Handy–Bessis bounds for the potential 0.5x⁴ + 3x on 0 < x < 2

A particle is held in 0 < x < 2 by hard walls, where ψ = 0. It has H = ½p² + V, with V = 0.5x⁴ + 3x and ħ = m = 1. Bound the lowest level, E₀.

Bounds, including derived ones, are rounded outwards (lower ones down, upper ones up). Widths come from the printed numbers.

The lowest state has no node, so μₜ = ∫xᵗψ dx are the moments of a positive measure. For a test function h, (H − E)h = R with
  R = −0.5h″ + (0.5x⁴ + 3x − E)h.
At E = E₀, ∫Rψ dx = −σ₋h(0) − σ₊h(2), where σ₋ = 0.5|ψ′| at x = 0 and σ₊ = 0.5|ψ′| at x = 2. Taking h = xᵗ gives
  0.5μₜ₊₄ + 3μₜ₊₁ − Eμₜ − 0.5t(t − 1)μₜ₋₂ + σ₋δₜ₀ + σ₊·2ᵗ = 0
With μ₀ = 1, in terms of E, μ₁, μ₂, μ₃, μ₄ and μ₅,
  σ₊ = 0.5Eμ₁ − 1.5μ₂ − 0.25μ₅
  σ₋ = E − 3μ₁ − 0.5Eμ₁ + 1.5μ₂ − 0.5μ₄ + 0.25μ₅
  μ₆ = 2 − 4Eμ₁ + 12μ₂ + 2Eμ₂ − 6μ₃ + 2μ₅
  μ₇ = 6μ₁ − 8Eμ₁ + 24μ₂ + 2Eμ₃ − 6μ₄ + 4μ₅

Their Hankel matrix must be positive, also when weighted by 2x − x². For instance,
  μ₄μ₆ − μ₅² = 2μ₄ − 4Eμ₁μ₄ + 12μ₂μ₄ + 2Eμ₂μ₄ − 6μ₃μ₄ + 2μ₄μ₅ − μ₅² ≥ 0
Where that fails, some h has R > 0 and is not negative at a wall, which the integral above forbids at E₀. At E = 2,
  h = −x² + 3x + 0.05
  h″ = −2
  R = −0.5x⁶ + 1.5x⁵ + 0.025x⁴ − 3x³ + 11x² − 5.85x + 0.9
R is positive for 0 < x < 2, with minimum 0.057 at x ≈ 0.300. As h > 0 too, the local energy E + R/h exceeds E, and E₀ > 2 (Barta).
At E = 4.2,
  h = x⁶ − 100x⁵ + 460x⁴ − 620x³ − 10x² + 388x + 0.4
  h″ = 30x⁴ − 2000x³ + 5520x² − 3720x − 20
  R = 0.5x¹⁰ − 50x⁹ + 230x⁸ − 307x⁷ − 309.2x⁶ + 1994x⁵ − 3806.8x⁴ + 3574x³ − 1554x² + 231.6x + 8.32
R is positive for 0 < x < 2, with minimum 0.22 at x ≈ 1.30. Also h > 0, so E₀ > 4.2.
At E = 7,
  h = −x⁴ + 3x³ − x² − 2x + 0.1
  h″ = −12x² + 18x − 2
  R = −0.5x⁸ + 1.5x⁷ − 0.5x⁶ − 4x⁵ + 16.05x⁴ − 24x³ + 7x² + 5.3x + 0.3
R is positive for 0 < x < 2, with minimum 0.20 at x ≈ 1.29. Here h(0) = 0.1 and h(2) = 0.1, and h changes sign at x ≈ 0.0490 and 1.55. Kept only where h < 0, so that hR < 0, the test function is a trial state of energy below E, so E₀ < 7.
At E = 4.4,
  h = −x⁶ + 9x⁵ − 28.3x⁴ + 34.6x³ − 5.3x² − 13.2x + 0.01
  h″ = −30x⁴ + 180x³ − 339.6x² + 207.6x − 10.6
  R = −0.5x¹⁰ + 4.5x⁹ − 14.15x⁸ + 14.3x⁷ + 28.75x⁶ − 131.1x⁵ + 243.325x⁴ − 258.14x³ + 153.52x² − 45.69x + 5.256
R is positive for 0 < x < 2, with minimum 0.024 at x ≈ 0.357. Here h(0) = 0.01 and h(2) = 0.41, and h changes sign at x ≈ 7.57×10⁻⁴ and 1.86, so E₀ < 4.4.
The table has the best bounds found as more moments are used, each with an exactly checked h. Diagonalization guides the search for E. The interval's width is relative to the first excitation energy, E₁ − E₀ ≈ 4.98.

moments up to | matrix size | E₀ | width | seconds
x⁴ | 3 | ≥ −0.1 | — | 0.03
x⁶ | 4 | ≥ 2.7 | — | 0.04
x⁸ | 5 | [3.7, 6.1] | 0.48 | 0.06
x¹⁰ | 6 | [4.24, 4.38] | 0.028 | 0.06
x¹² | 7 | [4.3163, 4.3183] | 4.0×10⁻⁴ | 0.07
x¹⁴ | 8 | [4.317289, 4.31741] | 2.4×10⁻⁵ | 0.09
x¹⁶ | 9 | [4.317302, 4.317368] | 1.3×10⁻⁵ | 0.1
x²⁰ | 11 | [4.31733895, 4.31733914] | 3.8×10⁻⁸ | 0.2

With moments up to x¹⁰: without the matrix weighted by 2x − x², only E₀ ≥ 2.9 is found.

E₀ is concave in the coefficient of x⁴ in V, with slope ⟨x⁴⟩. The same method gives E₀ ≥ 4.2511353 at 0.4 and E₀ ≥ 4.3795742 at 0.6. The chords to E₀ ≤ 4.31733914 at 0.5 put ⟨x⁴⟩ in [0.622, 0.663], and diagonalization gives 0.641.

Let E* be the lowest level for V = 0.25x⁴ + 3x. With test functions h,
  R = −0.5h″ + (0.25x⁴ + 3x − E)h
  0.25μₜ₊₄ + 3μₜ₊₁ − Eμₜ − 0.5t(t − 1)μₜ₋₂ + σ₋δₜ₀ + σ₊·2ᵗ = 0
  σ₊ = 0.5Eμ₁ − 1.5μ₂ − 0.125μ₅
  σ₋ = E − 3μ₁ − 0.5Eμ₁ + 1.5μ₂ − 0.25μ₄ + 0.125μ₅
  μ₆ = 4 − 8Eμ₁ + 24μ₂ + 4Eμ₂ − 12μ₃ + 2μ₅
At E = 4.06,
  h = x⁶ − 10x⁵ + 33x⁴ − 39.4x³ − 1.5x² + 24.6x + 0.05
  h″ = 30x⁴ − 200x³ + 396x² − 236.4x − 3
  R = 0.25x¹⁰ − 2.5x⁹ + 8.25x⁸ − 6.85x⁷ − 34.435x⁶ + 145.75x⁵ − 267.1675x⁴ + 255.464x³ − 118.11x² + 18.474x + 1.297
R is positive for 0 < x < 2, with minimum 0.029 at x ≈ 1.39. Also h > 0, so E* > 4.06.
At E = 4.19,
  h = −x⁶ + 8.5x⁵ − 26.2x⁴ + 32x³ − 4.43x² − 13.53x + 0.003
  h″ = −30x⁴ + 170x³ − 314.4x² + 192x − 8.86
  R = −0.25x¹⁰ + 2.125x⁹ − 6.55x⁸ + 5x⁷ + 28.5825x⁶ − 117.5975x⁵ + 220.77875x⁴ − 232.37x³ + 135.1717x² − 39.3003x + 4.41743
R is positive for 0 < x < 2, with minimum 0.0027 at x ≈ 1.04. Here h(0) = 0.003 and h(2) = 0.023, and h changes sign at x ≈ 2.22×10⁻⁴ and just inside the wall, so E* < 4.19.
Moments up to x²⁰ put E* in [4.14292731, 4.14292738], and E* − E₀ in [−0.17441183, −0.17441157].